Two protons and seven neutrons in the 0g9/2 shell with a Gaussian force: bounds on the lowest I = 13/2, T = 5/2 level

Two protons and seven neutrons occupy one j = 9/2 orbit, a finite basis of 20 states, as in the simplest model of ⁸⁹Mo on a ⁸⁰Zr core. In MeV,
H = −2 n₀ − 0.98 n₁ − 1.36 n₂ − 1.42 n₃ − 0.5 n₄ − 1.84 n₅ + 0.24 n₆ − 2.48 n₇ + 1.17 n₈ − 4.99 n₉,
where n_J counts the pairs of angular momentum J = 0, …, 9 (isospin 1 for even J, 0 for odd). The pair energies come, scaled and rounded, from an attraction ∝ exp(−r²/μ²) in even partial waves, and a repulsion half as strong in odd ones, with μ = 2 in units of the oscillator length. Bound E, the lowest of the 32 levels with total spin I = 13/2 and isospin T = 5/2.

Bounds are rounded outwards (lower ones down, upper ones up), and the certificate's collected terms down. Gaps and percentages come from the printed numbers.

⟨H⟩ depends only on the mean n_J ≥ 0, so minimizing it under any conditions that every state obeys bounds E from below. There are 9·8/2 = 36 pairs, so E ≥ 36·(−4.99) = −179.64. Written as a sum over pairs, T² fixes Y = n₀ + n₂ + n₄ + n₆ + n₈ at T(T + 1)/2 + 3·9·7/8 = 28. Likewise I² fixes X = 2 n₁ + 6 n₂ + 12 n₃ + 20 n₄ + 30 n₅ + 42 n₆ + 56 n₇ + 72 n₈ + 90 n₉ at I(I + 1) + 9·7·j(j + 1) = 195/4 + 6237/4 = 1608. These sum rules give −56.83, at n₀ = 47/3, n₈ = 37/3 and n₉ = 8.

The square of the rank-k multipole operator (k = 2, …, 9) can't be negative. Recoupled into pairs, it is G_k = 9 + 2 Σ R_k(J) n_J ≥ 0, with R_k(J) = −10(−1)^J{9/2 9/2 J; 9/2 9/2 k} (a 6j symbol). The isovector one (k ≥ 1) is G′_k = 27 + 2 (Σ_(J even) − 3 Σ_(J odd)) R_k(J) n_J ≥ 0. The SO(5) quasi-spin Casimir gives n₀ = [(9 − v)(17 − v)/4 + t(t + 1) − 35/4]/10 at seniority v and reduced isospin t. State counting allows (v, t) = (3, 3/2), (3, 1/2), (5, 5/2), (5, 3/2) and (5, 1/2), with n₀ = 8/5, 13/10, 6/5, 7/10 and 2/5, so 2/5 ≤ n₀ ≤ 8/5.

Of these 19 inequalities the minimum violates ten. Each step imposes the violated one that raises the bound most. Only the closest runners-up are named, and bounds come from the unrounded minima.
1. G′₁ = 27 − (198 n₀ − 570 n₁ + 174 n₂ − 450 n₃ + 118 n₄ − 234 n₅ + 30 n₆ + 78 n₇ − 90 n₈ + 486 n₉)/99 is −32.4 there. Imposing G′₁ ≥ 0 gives E ≥ −38.87, at n₀ ≈ 12.88, n₁ ≈ 2.28, n₈ ≈ 15.12 and n₉ ≈ 5.72. In its place, G₉ (which was −22) would give −45.92, G′₃ (which was −31) would give −50.12 and G₃ (which was −30) would give −50.30.
2. G₉ = 9 − (92378 n₀ − 75582 n₁ + 50388 n₂ − 27132 n₃ + 11628 n₄ − 3876 n₅ + 969 n₆ − 171 n₇ + 19 n₈ − n₉)/46189 is −13.0 there. Imposing G₉ ≥ 0 gives E ≥ −32.60, at n₀ ≈ 6.19, n₁ ≈ 2.28, n₆ ≈ 16.05, n₈ ≈ 5.75 and n₉ ≈ 5.72. In its place, G₃ (which was −32) would give −32.69, n₀ ≤ 8/5 would give −34.24 and G₅ (which was −25) would give −35.58.
3. G₃ = 9 − (6006 n₀ + 4550 n₁ + 2093 n₂ − 555 n₃ − 2429 n₄ − 2709 n₅ − 1120 n₆ + 1568 n₇ + 2940 n₈ − 1764 n₉)/3003 is −3.12 there. Imposing G₃ ≥ 0 gives E ≥ −32.19, at n₀ ≈ 5.78, n₁ ≈ 1.45, n₃ ≈ 0.933, n₆ ≈ 17.04, n₈ ≈ 5.18 and n₉ ≈ 5.62. In its place, G′₂ (which was −9.0) would give −32.42.
4. Imposing n₀ ≤ 8/5 gives E ≥ −31.69, at n₀ = 8/5, n₁ ≈ 0.689, n₂ ≈ 7.09, n₃ ≈ 1.79, n₆ ≈ 11.48, n₈ ≈ 7.83 and n₉ ≈ 5.52. In its place, G′₂ (which was −7.8) would give −31.77.
5. G₆ = 9 + (858 n₀ + 130 n₁ − 416 n₂ − 160 n₃ + 328 n₄ + 104 n₅ − 365 n₆ + 247 n₇ − 75 n₈ + 9 n₉)/429 is −6.15 there. Imposing G₆ ≥ 0 gives E ≥ −31.56, at n₀ = 8/5, n₁ ≈ 0.6889, n₂ ≈ 6.446, n₃ ≈ 1.792, n₄ ≈ 3.127, n₆ ≈ 7.477, n₈ ≈ 9.350 and n₉ ≈ 5.519.
Now all 19 hold. For a certificate, subtract the conditions with rounded multipliers, collect terms, and give all 36 pairs the lowest coefficient:
H ≥ H − 0.5013 G′₁ − 0.1687 G₉ − 0.1198 G₃ − 0.179 (8/5 − n₀) − 0.02127 G₆ − 3.715 (Y − 28) − 0.01555 (X − 1608)
≥ 112.4149 − 3.9990 n₀ − 3.9984 n₁ − 3.9991 n₂ − 3.9986 n₃ − 3.9992 n₄ − 3.6188 n₅ − 3.9993 n₆ − 2.9062 n₇ − 3.9993 n₈ − 3.9994 n₉
≥ 112.4149 − 36·3.9994 ≥ −31.57. The unrounded certificate, which isn't printed, proves the stronger −31.56.
Leaving out one group at a time, the linear program falls to −45.70 without the G′_k, to −33.94 without the odd-rank G_k, to −31.72 without seniority and to −31.69 without the even-rank G_k.

Trial states in this sector bound E from above. One of greatest G₂, with n_J ≈ 1.16, 0.63, 4.26, 1.34, 5.63, 1.11, 6.64, 1.32, 10.31, 3.60, gives E ≤ −23.06. The best I = 13/2, T = 5/2 vector in 205 determinants (30 ms), with n_J ≈ 1.24, 0.61, 4.21, 1.21, 5.51, 1.18, 6.89, 1.42, 10.15, 3.57, gives E ≤ −23.26. The best vector's excess of 8.31 MeV over −31.57 comes from the certificate's terms (multiplier times value in the unrounded state), led by 0.5013·10.9 for G′₁ (66%), 1.0932·1.42 for n₇ (19%), 0.3806·1.18 for n₅ (5%), 0.1687·2.21 for G₉ (4%) and 0.1198·2.39 for G₃ (3%).

For O of the form a†a†a† (T1) or a†a†a (T2), the three-body terms of O†O + OO† ≥ 0 cancel, which leaves 49 matrix conditions on the n_J, of size ≤ 10. Step 5 violates 21, above all T2 at rank 5/2 and isospin 1/2. That one implies 60 n₀ − 51 n₁ + 8 n₂ − 39 n₃ + 48 n₄ + 91 n₅ − 23 n₆ + 79 n₇ − 9 n₈ − 29 n₉ ≥ 0, where step 5 has −224, and this cut alone gives −31.43. With all 49, a minimum (uncertified) has n_J ≈ 1.17, 0.51, 5.32, 1.51, 5.07, 0.82, 6.25, 0.89, 10.20, 4.27.
conditions | E ≥ | gap | time
sum rules | −56.83 | 636% | <1 ms
linear program | −31.56 | 157% | 3 ms
+ T1 | −30.28 | 133% | 40 ms
+ T2 | −26.34 | 58% | 60 ms
Gaps to the upper bound are shares of the 5.28 MeV of binding below −17.98, the mean energy of all T = 5/2 states. So −26.34 ≤ E ≤ −23.26 MeV, with the lower bound from the T2 row, whose own certificate isn't printed.

Nearby spins have these numbers of levels, two lower bounds and upper bound.
I | levels | linear program | + T1, T2 | E ≤
5/2 | 22 | −32.18 | −26.98 | −23.84
7/2 | 26 | −32.07 | −26.91 | −24.00
9/2 | 30 | −32.08 | −26.77 | −23.81
11/2 | 31 | −31.76 | −26.58 | −23.47
13/2 | 32 | −31.56 | −26.34 | −23.26
15/2 | 30 | −31.33 | −26.07 | −22.51
17/2 | 28 | −31.06 | −25.75 | −22.44
19/2 | 24 | −30.71 | −25.39 | −21.65
The lowest T = 5/2 level lies at or below −24.00. Run on all 19 possible spins, listed or not, the linear program excludes none. Adding T1 and T2 leaves I ≤ 25/2, the least bound among the rest being −23.34 at I = 27/2.